A renormalized lower bound for the spin-½ compass–Heisenberg J₁–J₂ chain with a field along z

Each site n ∈ ℤ has a spin Sₙ of length ½ (ħ = 1), and

H = Σₙ [Sₙ·Sₙ₊₁ + 2 (SˣₙSˣₙ₊₁ + SᶻₙSᶻₙ₊₂) − 0.5 Sₙ·Sₙ₊₂ − 0.75 Sᶻₙ].

Bound the ground-state energy per site, e, by consistent marginals that a matrix-product tensor compresses.

Bounds are rounded outwards (lower ones down, upper ones up). Gaps come from the printed numbers.

Turning every second spin by π about z makes the summand −3 SˣₙSˣₙ₊₁ − SʸₙSʸₙ₊₁ + SᶻₙSᶻₙ₊₁ − 0.5 (SˣₙSˣₙ₊₂ + SʸₙSʸₙ₊₂) + 1.5 SᶻₙSᶻₙ₊₂ − 0.75 Sᶻₙ, and all below is in that frame. Take the matrix-product state with A(↑) = [[9, 3], [−3, 4]] and A(↓) = [[−8, 3], [−3, −2]]. On the entries 11, 12, 22 of a symmetric M, its transfer map M → ΣAMAᵀ is [[145, 6, 18], [−3, 34, 6], [18, −12, 20]], with leading eigenvalue 147.46. Contracting with the left and right fixed points [[0.875, 0.017], [0.017, 0.125]] and [[0.875, −0.017], [−0.017, 0.125]] (shown rounded) gives ⟨SˣₙSˣₙ₊₁⟩ = 0.2287, ⟨SʸₙSʸₙ₊₁⟩ = 0.0654, ⟨SᶻₙSᶻₙ₊₁⟩ = −0.0511, ⟨SˣₙSˣₙ₊₂⟩ = 0.2164, ⟨SʸₙSʸₙ₊₂⟩ = 0.0310, ⟨SᶻₙSᶻₙ₊₂⟩ = −0.0102 and ⟨Sᶻₙ⟩ = 0.0451, so e ≤ −0.9754. Bond dimension χ = 32 gives e ≤ −0.99143. The best product state found has −0.89844, which puts the correlation energy at about 0.09299. Gaps to −0.99143, in brackets below, are fractions of that.

Minimizing the energy over density matrices of a window whose left and right marginals agree gives e ≥ −1.205 on 3 sites (230%), −1.107 on 4 (124%), −1.025 on 5 (36%), −1.009 on 6 (19%), −1.009 on 7 (19%) and −0.9974 on 8 (6.4%), the last in 14 s.

Beyond six sites, keep only ω = (1⊗W⊗1)ρ(1⊗W⊗1)ᵀ, of side 4χ², where W sends the inner spins to the product of their matrices: ↑↑ → [[72, 39], [−39, 7]], ↑↓ → [[−81, 21], [12, −17]], ↓↑ → [[−81, −12], [−21, −17]], ↓↓ → [[55, −30], [30, −5]], and so on. If R and L multiply in one more spin's matrix on the right and on the left, the next length's ω′ ⪰ 0 has tr_right ω′ = (1⊗R)ω(1⊗R)ᵀ and tr_left ω′ = (L⊗1)ω(L⊗1)ᵀ. The state is also averaged over the rotation by π about z, which the six-site ρ must respect. The true state meets all these conditions whatever the tensor, so each entry below is a lower bound on e. A column ends when it stalls, closes the gap or grows costly.

sites | side of ρ | the tensor above | a χ = 3 tensor with energy −0.9881 | a χ = 4 tensor with energy −0.99128
8 | 256 | −1.002 (11%), 0.2 s | −0.9980 (7.1%), 0.6 s | −0.9974 (6.4%), 3 s
12 | 4096 | −0.9999 (9.1%), 0.3 s | −0.9955 (4.4%), 2 s | −0.9930 (1.7%), 12 s
16 | 65536 | −0.9996 (8.8%), 0.4 s | −0.9954 (4.3%), 2 s | −0.99218 (0.81%), 24 s
24 | 2²⁴ | −0.9996 (8.8%), 0.8 s | −0.9954 (4.3%), 3 s | −0.99198 (0.59%), 50 s

Compression leaves a gap of 0.00055 at best in this table, 11 times smaller than the 0.00597 of eight full sites. A random χ = 2 tensor gives −1.003 (12%) on 12 sites. Altogether −0.99198 ≤ e ≤ −0.99143. The lower bound comes from the table's entry for 24 sites and χ = 4, and the upper from the state with χ = 32, by separate certificates that are not printed.

uncertified mean, in the turned frame | optimum on 24 sites, χ = 4 | a trial state of large χ
SˣₙSˣₙ₊₁ | 0.2210 | 0.2217
SʸₙSʸₙ₊₁ | 0.0644 | 0.0634
SᶻₙSᶻₙ₊₁ | −0.0440 | −0.0435
SˣₙSˣₙ₊₂ | 0.2138 | 0.2146
SʸₙSʸₙ₊₂ | 0.0468 | 0.0458
SᶻₙSᶻₙ₊₂ | −0.0323 | −0.0316
Sᶻₙ | 0.0557 | 0.0558